One electron on the bare nuclei of C₄H₄ (SMILES C#CC=C)

The 8 nuclei of C₄H₄ are fixed by this idealized Z-matrix, in bohr and degrees:
C1
C2 C1 2.25
C3 C2 2.7 C1 180
C4 C3 2.55 C2 122
H5 C1 2 C2 180
H6 C3 2.05 C2 118 C4 180
H7 C4 2.05 C3 121 C2 180
H8 C4 2.05 C3 122 C2 0
One nonrelativistic electron in ℝ³ has H = −½Δ − Σ Zᵢ/rᵢ in atomic units. We enclose the deepest levels of this ion, C₄H₄²⁷⁺.

Bounds are rounded outwards (lower ones down, upper ones up). Percentages come from the printed numbers.

Near a nucleus Z, the other 7 attract by Φ + U₁ + U₂ + …, where the multipole Uₗ has the angular mean square (Mₗrˡ)²/(2l+1), so M₁ is the field. Its 1s level should be near e = −Z²/2 − Φ. Distances are shown rounded, but all sums use them unrounded.
C1: Φ = 6/2.25 + 6/4.95 + 6/6.66 + 1/2 + 1/6.18 + 1/8.62 + 1/6.73 ≈ 5.706, so e ≈ −23.706. The fields, 1.2 from C2, 0.25 from H5, 0.24 from C3, 0.14 from C4 and 3 more, combine to M₁ = 1.36; M₂ = 0.725 and M₃ = 0.184.
C2: Φ = 6/2.25 + 6/2.7 + 6/4.59 + 1/4.25 + 1/4.09 + 1/6.46 + 1/5.10 ≈ 7.026, so e ≈ −25.026. The fields, 1.2 from C1, 0.82 from C3, 0.28 from C4, 0.060 from H6 and 3 more, combine to M₁ = 0.160; M₂ = 0.901 and M₃ = 0.118.
C3: Φ = 6/4.95 + 6/2.7 + 6/2.55 + 1/6.95 + 1/2.05 + 1/4.01 + 1/4.03 ≈ 6.916, so e ≈ −24.916. The fields, 0.92 from C4, 0.82 from C2, 0.24 from C1, 0.24 from H6 and 3 more, combine to M₁ = 0.792; M₂ = 0.495 and M₃ = 0.260.
C4: Φ = 6/6.66 + 6/4.59 + 6/2.55 + 1/8.58 + 1/3.99 + 2×1/2.05 ≈ 5.903, so e ≈ −23.903. The fields, 0.92 from C3, 0.28 from C2, 0.24 from H7, 0.24 from H8 and 3 more, combine to M₁ = 1.11; M₂ = 0.437 and M₃ = 0.210.

Cutting space into disjoint balls and their exterior, with Neumann conditions, lowers every level. For a nucleus alone in a ball of radius d, the slopes of hydrogen's regular s and p solutions at Zd give floors, in units of Z²: C (d = 0.9) has its first two levels above −0.504×36 and −0.183×36; H (d = 0.6) has no level under −2.557. In C2's ball the others attract by at most Σ Z/(distance − 0.9) ≈ 6/1.35 + 6/1.8 + 6/3.69 + 1/3.35 + 1/3.19 + 1/5.56 + 1/4.20, which rounds up to 10.5. The exterior's potential is harmonic, so it is lowest on some ball's surface. For each ball, here are that attraction, the floors under its first two levels, and the floor under the potential on its surface.
ball | others | first | second | surface
C1 | 8.4 | −26.6 | −15.0 | −15.1
C2 | 10.5 | −28.7 | −17.1 | −17.2
C3 | 10.2 | −28.4 | −16.8 | −16.9
C4 | 8.5 | −26.7 | −15.1 | −15.2
H6 (the worst H) | 9.3 | −11.9 | – | −11.0
So at most 4 levels lie under ρ = −17.2, set by C2's surface, and the ground energy is at least −28.7, against −392 for the united atom.

With that count, Temple's lower bound lies about σ²/(−17.2 − e) under the energy of a trial function with variance σ². A plain 1s has σ² ≈ M₁²/Z² + 9M₂²/2Z⁴ + 45M₃²/Z⁶. The factor 1 + Σ Uₗ(1/(lZ²) + r/((l+1)Z)), over l ≤ L, cancels those multipoles and gains about 9M₁²/4Z⁴ + 15M₂²/2Z⁶ + 525M₃²/8Z⁸.
C1: σ² ≈ 1.36²/36 + 0.725²/288 + 0.184²/1037 ≈ 0.053, and with every remainder bounded it is at most 0.055, costing 0.055/6.51 = 0.0084. Polarizing gains 0.0032 + 8.4×10⁻⁵ + 1.3×10⁻⁶, and leaves σ² ≤ 0.0027, 0.00024, 0.00017 for L = 1, 2, 3.
C2: σ² ≈ 0.160²/36 + 0.901²/288 + 0.118²/1037 ≈ 0.0035, and with every remainder bounded it is at most 0.0037, costing 0.0037/7.83 = 0.00047. Polarizing gains 4.4×10⁻⁵ + 0.00013 + 5.4×10⁻⁷, and leaves σ² ≤ 0.0030, 4.7×10⁻⁵, 2.8×10⁻⁵ for L = 1, 2, 3.
C3: σ² ≈ 0.792²/36 + 0.495²/288 + 0.260²/1037 ≈ 0.018, and with every remainder bounded it is at most 0.019, costing 0.019/7.72 = 0.0025. Polarizing gains 0.0011 + 3.9×10⁻⁵ + 2.6×10⁻⁶, and leaves σ² ≤ 0.00099, 0.00011, 2.0×10⁻⁵ for L = 1, 2, 3.
C4: σ² ≈ 1.11²/36 + 0.437²/288 + 0.210²/1037 ≈ 0.035, and with every remainder bounded it is at most 0.036, costing 0.036/6.70 = 0.0054. Polarizing gains 0.0021 + 3.1×10⁻⁵ + 1.7×10⁻⁶, and leaves σ² ≤ 0.00100, 0.00013, 6.1×10⁻⁵ for L = 1, 2, 3.

Lehmann's method treats the 4 functions together: if (H−λ)(H−ρ) is negative on the span of m of them, m levels lie between λ and ρ. Terms between sites are bounded by Cauchy–Schwarz. This and Ritz's upper bounds take 0.4 s of interval arithmetic. The table has each level's enclosure without polarization, its widths before rounding as L grows, and the best enclosure.
level | near | L=0 | widths at L=1, 2, 3 | best | width/Φ
1 | C2 | [−25.02694, −25.02645] | 0.0004, 1×10⁻⁵, 1×10⁻⁵ | [−25.02665, −25.02663] | 0.0003%
2 | C3 | [−24.9189, −24.9163] | 0.0001, 2×10⁻⁵, 7×10⁻⁶ | [−24.917518, −24.917510] | 0.0001%
3 | C4 | [−23.9081, −23.9028] | 0.0001, 2×10⁻⁵, 1×10⁻⁵ | [−23.90501, −23.90499] | 0.0003%
4 | C1 | [−23.7143, −23.7058] | 0.0004, 4×10⁻⁵, 3×10⁻⁵ | [−23.70927, −23.70923] | 0.0007%

The C levels spread over at least 1.31, from C2 up to C1. To more digits C1's e is in [−23.7058751, −23.7058750], so level 4 lies between 0.00335 and 0.00340 below it. The balls' −28.7 was 15% too low.